An exciton in a square quantum well

An electron and a hole with m_h/m_e = 1 lie between hard walls at z = 0 and 0.125. With p their relative momentum in the plane and r their distance, H = ½p² − 0.25∂²/∂z_e² − 0.25∂²/∂z_h² − 1/r, in effective atomic units. In the continuum, enclose E, the second level with L_z = 0 that is even about the midplane, measured from 32π².

Bounds are rounded outwards (lower ones down, upper ones up), with the costs Δ rounded down, and θ and the lowest K up. Percentages come from the printed bounds, and the one after “at most” is rounded up.

With ρ the distance in the plane, 1/r ≤ 1/ρ gives the two-dimensional level n = 3/2, E ≥ −2/9.

Subband n is sin(nπz/0.125). The next six pairs of electron and hole subbands of even parity, (2, 2), (1, 3), (3, 1), (3, 3), (2, 4) and (4, 2), cost 3, 4, 4, 8, 9 and 9 times 32π² more than the lowest, or at least Δ = 947, 1263, 1263, 2526, 2842 and 2842. Hydrogen's ground state gives ⟨1/r⟩ ≤ √(2⟨K⟩) for the whole kinetic energy K. The ratio of that bound to K's excess over the threshold falls as K grows. So in the higher subbands it is greatest at their lowest K, about 1264, where it's √2528/947 ≤ θ = 0.054. So 0.946Δ is left after the attraction. Let V(ρ) be the elements of 1/r from the lowest subband, with V₁ the diagonal one. Keeping that subband alone, the planar well of depth V₁ bounds E from above. Completing a square with each higher subband's remaining cost gives the deeper well W = V₁ + ΣV²/(0.946Δ), which bounds it from below. The table shows three of the V. Its W sums five, unrounded, and charges the rest of the variance to the sixth Δ.
ρ | 1/ρ | V₁ | V to (2, 2) | V to (1, 3) | V to (3, 1) | variance of 1/r | W | 1/ρ + 0.001
0.005 | 200 | 64.1 | 26 | −13 | −13 | 2600 | 65.8 | 200
0.01 | 100 | 48.2 | 16 | −8.4 | −8.4 | 700 | 48.7 | 100
0.03 | 33.3 | 25.7 | 4.5 | −2.5 | −2.5 | 38 | 25.7 | 33.3
0.06 | 16.7 | 15.1 | 1.3 | −0.72 | −0.72 | 2.7 | 15.1 | 16.7
0.1 | 10.0 | 9.57 | 0.38 | −0.22 | −0.22 | 0.25 | 9.57 | 10.0
0.3 | 3.33 | 3.31 | 0.018 | −0.011 | −0.011 | 5.6e-4 | 3.31 | 3.33
0.8 | 1.25 | 1.25 | 9.8e-4 | −5.8e-4 | −5.8e-4 | 1.7e-6 | 1.25 | 1.25
2 | 0.500 | 0.500 | 6.3e-5 | −3.7e-5 | −3.7e-5 | 6.9e-9 | 0.500 | 0.501
4 | 0.250 | 0.250 | 7.9e-6 | −4.6e-6 | −4.6e-6 | 1.1e-10 | 0.250 | 0.251
9 | 0.111 | 0.111 | 7.0e-7 | −4.1e-7 | −4.1e-7 | 8.4e-13 | 0.111 | 0.112
The last column is proved to exceed W, so E ≥ −0.001 − 1²/(2·1.5²) ≥ −0.224, which gains nothing. The mean squared separation along z is (1/64)·(1/6 − 1/π²) ≈ 0.001021, so far out V₁ ≈ 1/ρ − 5.11e-4/ρ³.

Fine staircases put V₁'s level between −0.211145 and −0.211013, so E ≤ −0.211013. All the V² add up to the variance of 1/r in the lowest subband, so W's sum can stop after a few terms, with the remainder charged to the next Δ:
terms | next Δ | lower | gap/binding | seconds
0 | 947 | −0.211262 | 0.12% | 0.6
1 | 1263 | −0.211241 | 0.11% | 0.7
2 | 1263 | −0.211241 | 0.11% | 0.7
3 | 2526 | −0.211216 | 0.096% | 0.6
5 | 2842 | −0.211214 | 0.095% | 0.7
So one subband misses at most 0.096% of the binding energy, which is taken at the upper bound. The staircases' own error is 66% of the last gap.

The one-subband state has ⟨ρ⟩ ≈ 3.68 and ⟨V₁⟩ ≈ 0.413, and ⟨V²⟩/Δ is 0.029/947 ≈ 3.1e-5 for (2, 2), 0.0084/1263 ≈ 6.7e-6 for (1, 3), 0.0084/1263 ≈ 6.7e-6 for (3, 1), 0.012/2526 ≈ 4.8e-6 for (3, 3) and 0.0029/2842 ≈ 1.0e-6 for (2, 4) (uncertified).

Scaling the width, with each E measured from its own subband:
width | θ | lower | upper | gap/binding
0.0375 | 0.016 | −0.2182881 | −0.2181932 | 0.043%
0.075 | 0.032 | −0.214987 | −0.214852 | 0.063%
0.1 | 0.043 | −0.213026 | −0.212860 | 0.078%
0.125 | 0.054 | −0.211214 | −0.211013 | 0.095%
0.15 | 0.064 | −0.209526 | −0.209286 | 0.11%